A stack of four layers of electrons

Fermions with the Coulomb interaction fill parallel planes, each with density 1/(πr_s²) and a neutralizing background in that plane, with no tunnelling. In Hartree units, we bound the ground-state energy per particle, ε, for d = 4, 10 and 20.

Layer | Height z | Charge | r_s | Flavours | Principal masses
1 | 0 | −1 | 10 | 2 | 1, 9
2 | d | −1 | 15 | 2 | 1, 4
3 | 2d | −1 | 8 | 2 | 1, 4
4 | 3d | −1 | 6 | 1 | 1

Bounds on ε are rounded outwards (lower ones down, upper ones up). Gaps and the trial's gain come from the printed numbers.

A layer with ν flavours has kinetic energy at least t = 1/(ν m r_s²), and its Fermi sea has the exchange energy −8/(3π√ν r_s), with m the masses' geometric mean and exchange reduced by the ellipse. From above, each layer is independently a sea, a polarized sea or a crystal (a polarized determinant of Gaussians on a triangular lattice). Let x be its share of the particles.

Layer | Share x | t | Exchange | Best state | Kinetic | Potential
1 | 144/833 | 0.00167 | −0.0558 | crystal | 0.0111 | −0.0994
2 | 64/833 | 0.00111 | −0.0388 | crystal | 0.00657 | −0.0675
3 | 225/833 | 0.00391 | −0.0728 | crystal | 0.0169 | −0.1218
4 | 400/833 | 0.0278 | −0.141 | crystal | 0.0352 | −0.1530
So Σxt = 0.0148 and ε ≤ −0.104.

From below (Onsager, Lieb–Narnhofer), smear each charge of layer i, and its background, over a ball of radius Rᵢ, and let zᵢⱼ be the layers' distances. By Newton's theorem that can only lower repulsion. The smeared energy is positive, once the self-energies 3x/(5R) are added. A sheet's potential is −2πn|z|, so unsmearing the backgrounds costs xᵢ⟨|zᵢⱼ + h − h′| − zᵢⱼ⟩/r_s,j² for each ordered pair of layers, h and h′ being heights in their balls. Within a layer that's 18xR/(35r_s²). For hollow shells 3/5 and 18/35 become 1/2 and 2/3.

d = 4 | 1 | 2 | 3 | 4
R | 8.3 | 6.9 | 5.7 | 5.6
R/r_s | 0.83 | 0.46 | 0.71 | 0.93
self-energy | 0.0125 | 0.0067 | 0.0284 | 0.0514
own background | 0.0074 | 0.0012 | 0.0124 | 0.0384
The overlap 3–4 (5.7 + 5.6 > 4) costs 0.0070, 1–2 (8.3 + 6.9 > 4) costs 0.0017, 2–3 (6.9 + 5.7 > 4) costs 0.0016, 1–3 (8.3 + 5.7 > 8) costs 0.0005 and 2–4 (6.9 + 5.6 > 8) costs 0.0002. The remaining overlap 1–4 costs less than 0.0001. So ε ≥ 0.0148 − 0.0990 − 0.0594 − 0.0111, which certifies −0.155.

d = 10 | 1 | 2 | 3 | 4
R | 10.2 | 10.3 | 8 | 6.4
R/r_s | 1.0 | 0.69 | 1.0 | 1.1
self-energy | 0.0102 | 0.0045 | 0.0203 | 0.0450
own background | 0.0091 | 0.0018 | 0.0174 | 0.0439
The overlap 1–2 (10.2 + 10.3 > 10) costs 0.0005, 2–3 (10.3 + 8 > 10) costs 0.0004 and 3–4 (8 + 6.4 > 10) costs 0.0003. So ε ≥ 0.0148 − 0.0800 − 0.0722 − 0.0012, which certifies −0.139.

d = 20 | 1 | 2 | 3 | 4
R | 10.7 | 15.5 | 8.6 | 6.5
R/r_s | 1.1 | 1.0 | 1.1 | 1.1
self-energy | 0.0097 | 0.0030 | 0.0188 | 0.0443
own background | 0.0095 | 0.0027 | 0.0187 | 0.0446
The overlaps 1–2 and 2–3 together cost less than 0.0001. So ε ≥ 0.0148 − 0.0758 − 0.0755 − 0.0001, which certifies −0.137.

ε ≥ | d = 4 | d = 10 | d = 20
equal shells | −0.165 (R = 4.8) | −0.148 (R = 6) | −0.148 (R = 6.2)
unequal shells | −0.163 | −0.145 | −0.143
unequal balls | −0.155 | −0.139 | −0.137
best gap/0.119, the trial's gain over Σxt | 43% | 29% | 28%